Six neutrons in the 0j15/2 shell with a Gaussian force: bounds on the ground state

Six neutrons occupy one j = 15/2 orbit, a finite basis of 16 states. In MeV,
H = −2 n₀ − 1.85 n₂ − 1.58 n₄ − 1.29 n₆ − 1.08 n₈ − 0.97 n₁₀ − 0.99 n₁₂ − 1.27 n₁₄,
where n_J counts the pairs of angular momentum J = 0, 2, …, 14. The pair energies come, scaled and rounded, from an attraction ∝ exp(−r²/μ²) that is the same in all partial waves, with μ = 2 in units of the oscillator length. Bound E, the lowest of the 338 levels with any total spin I.

Bounds are rounded outwards (lower ones down, upper ones up), and the certificate's collected terms down. Gaps and percentages come from the printed numbers.

⟨H⟩ depends only on the mean n_J ≥ 0, so minimizing it under any conditions that every state obeys bounds E from below. There are 6·5/2 = 15 pairs, so E ≥ 15·(−2) = −30. That minimum has n₀ = 15.

The square of the rank-k multipole operator (k = 1, …, 15) can't be negative. Recoupled into pairs, it is G_k = 6 + 2 Σ R_k(J) n_J ≥ 0, with R_k(J) = −16{15/2 15/2 J; 15/2 15/2 k} (a 6j symbol). With v particles unpaired (the seniority), the quasi-spin Casimir gives n₀ = (6 − v)(12 − v)/32. The levels divide into 1 with v = 0, 7 with v = 2, 78 with v = 4 and 252 with v = 6, so n₀ ≤ 9/4.

Of these 16 inequalities the minimum violates nine. Each step imposes the violated one that raises the bound most. Only the closest runners-up are named, and bounds come from the unrounded minima.
1. G₁₅ ≈ 6 − 2 n₀ − 1.3725 n₂ − 0.5635 n₄ − 0.1342 n₆ − 0.0175 n₈ − 0.0011 n₁₀ − 3×10⁻⁵ n₁₂ − 2×10⁻⁷ n₁₄ is −24 there. Imposing G₁₅ ≥ 0 gives E ≥ −22.36, at n₄ ≈ 10.648 and n₁₄ ≈ 4.352. In its place, G₃ (which was −24) would give −23.52, G₁ (which was −24) would give −24.69 and G₅ (which was −24) would give −26.78.
2. G₆ = 6 + (125970 n₀ + 21242 n₂ − 55590 n₄ + 4802 n₆ + 39882 n₈ − 36270 n₁₀ + 16354 n₁₂ − 38870 n₁₄)/62985 is −6.08 there. Imposing G₆ ≥ 0 gives E ≥ −21.89, at n₀ ≈ 0.289, n₄ ≈ 8.03 and n₆ ≈ 6.68. In its place, G₁₄ (which was −4.0) would give −22.08, G₁ (which was −6.3) would give −22.08 and G₁₁ (which was −2.0) would give −22.23.
3. G₁ = 6 − (510 n₀ + 486 n₂ + 430 n₄ + 342 n₆ + 222 n₈ + 70 n₁₀ − 114 n₁₂ − 330 n₁₄)/255 is −17.1 there. Imposing G₁ ≥ 0 gives E ≥ −21.77, at n₀ ≈ 1.3344, n₄ ≈ 5.4922, n₆ ≈ 1.7635 and n₁₄ ≈ 6.4100. In its place, G₄ (which was −1.1) would give −21.78.
4. G₃ = 6 − (881790 n₀ + 642694 n₂ + 194470 n₄ − 236642 n₆ − 400722 n₈ − 164970 n₁₀ + 294294 n₁₂ + 248430 n₁₄)/440895 is −1.76 there. Imposing G₃ ≥ 0 gives E ≥ −21.32, at n₀ ≈ 0.959, n₄ ≈ 4.87, n₆ ≈ 2.94 and n₁₄ ≈ 6.23. In its place, G₄ (which was −0.095) would give −21.76.
5. G₄ = 6 + (529074 n₀ + 297882 n₂ − 57214 n₄ − 233478 n₆ − 82278 n₈ + 179010 n₁₀ + 85722 n₁₂ − 248430 n₁₄)/264537 is −1.58 there. Imposing G₄ ≥ 0 gives E ≥ −21.29, at n₀ ≈ 2.11, n₄ ≈ 2.08, n₆ ≈ 4.49, n₈ ≈ 0.198 and n₁₄ ≈ 6.12.
6. G₇ ≈ 6 − 2 n₀ + 0.0706 n₂ + 0.7365 n₄ − 0.6279 n₆ + 0.0953 n₈ + 0.3192 n₁₀ − 0.4519 n₁₂ − 0.3395 n₁₄ is −1.57 there. Imposing G₇ ≥ 0 gives E ≥ −21.28, at n₀ ≈ 1.88, n₄ ≈ 2.83, n₆ ≈ 3.68, n₈ ≈ 0.512 and n₁₄ ≈ 6.11. In its place, G₁₃ (which was −0.73) would give −21.29.
Now all 16 hold, and G₁₅ and G₆ are no longer tight. For a certificate, subtract the conditions with rounded multipliers, collect terms, and give all 15 pairs the lowest coefficient:
H ≥ H − 0.1323 G₁ − 0.2987 G₃ − 0.0515 G₄ − 0.009849 G₇
≥ −2.9541 − 1.2214 n₀ − 1.2212 n₂ − 1.2213 n₄ − 1.2213 n₆ − 1.2213 n₈ − 1.0835 n₁₀ − 0.8621 n₁₂ − 1.2212 n₁₄
≥ −2.9541 − 15·1.2214 ≥ −21.28.
Leaving out one group at a time, the linear program falls to −27.81 without the odd-rank G_k and to −21.34 without the even-rank G_k, and can spare seniority.

Trial states in this sector bound E from above. The one of seniority 0, with n_J ≈ 2.25, 0.54, 0.96, 1.39, 1.82, 2.25, 2.68, 3.11, gives E ≤ −19.55. The best vector in 338 determinants (10 ms), with n_J ≈ 1.47, 0.32, 2.71, 1.88, 1.86, 0.75, 1.54, 4.46, gives E ≤ −20.174. The best vector's excess of 1.106 MeV over −21.28 comes from the certificate's terms (multiplier times value in the unrounded state), led by 0.3593·1.54 for n₁₂ (50%), 0.2987·0.836 for G₃ (23%), 0.0515·3.29 for G₄ (15%) and 0.1379·0.750 for n₁₀ (9%).

For O of the form a†a†a† (T1) or a†a†a (T2), the three-body terms of O†O + OO† ≥ 0 cancel, which leaves 40 matrix conditions on the n_J, of size ≤ 8. Step 6 violates 23, above all T2 at rank 9/2. That one implies 6 n₀ + 53 n₂ + 40 n₄ + 3 n₆ + 9 n₈ + 46 n₁₀ + 87 n₁₂ − 65 n₁₄ ≥ 0, where step 6 has −257, and this cut alone gives −20.93. With all 40, a minimum (uncertified) has n_J ≈ 1.49, 0.20, 2.96, 1.87, 1.71, 0.77, 1.40, 4.60.
conditions | E ≥ | gap | time
sum rules | −30.00 | 417% | <1 ms
linear program | −21.28 | 47% | 1 ms
+ T1 | −20.80 | 27% | 20 ms
+ T2 | −20.265 | 3.9% | 50 ms
Gaps to the upper bound are shares of the 2.355 MeV of binding below −17.819, the mean energy of all states. So −20.265 ≤ E ≤ −20.174 MeV, with the lower bound from the T2 row, whose own certificate isn't printed.

For neighbouring particle numbers, the two lower bounds and the upper one are:
neutrons | levels | linear program | + T1, T2 | E ≤
4 | 86 | −9.12 | −9.02 | −8.92
5 | 190 | −14.59 | −14.13 | −13.82
6 | 338 | −21.28 | −20.27 | −20.17
7 | 468 | −28.85 | −27.52 | −27.14
8 | 526 | −37.29 | −35.84 | −35.69
The second difference E(5) + E(7) − 2E(6) is therefore between −1.31 and −0.42 MeV. So E(6) lies above the mean of its neighbours.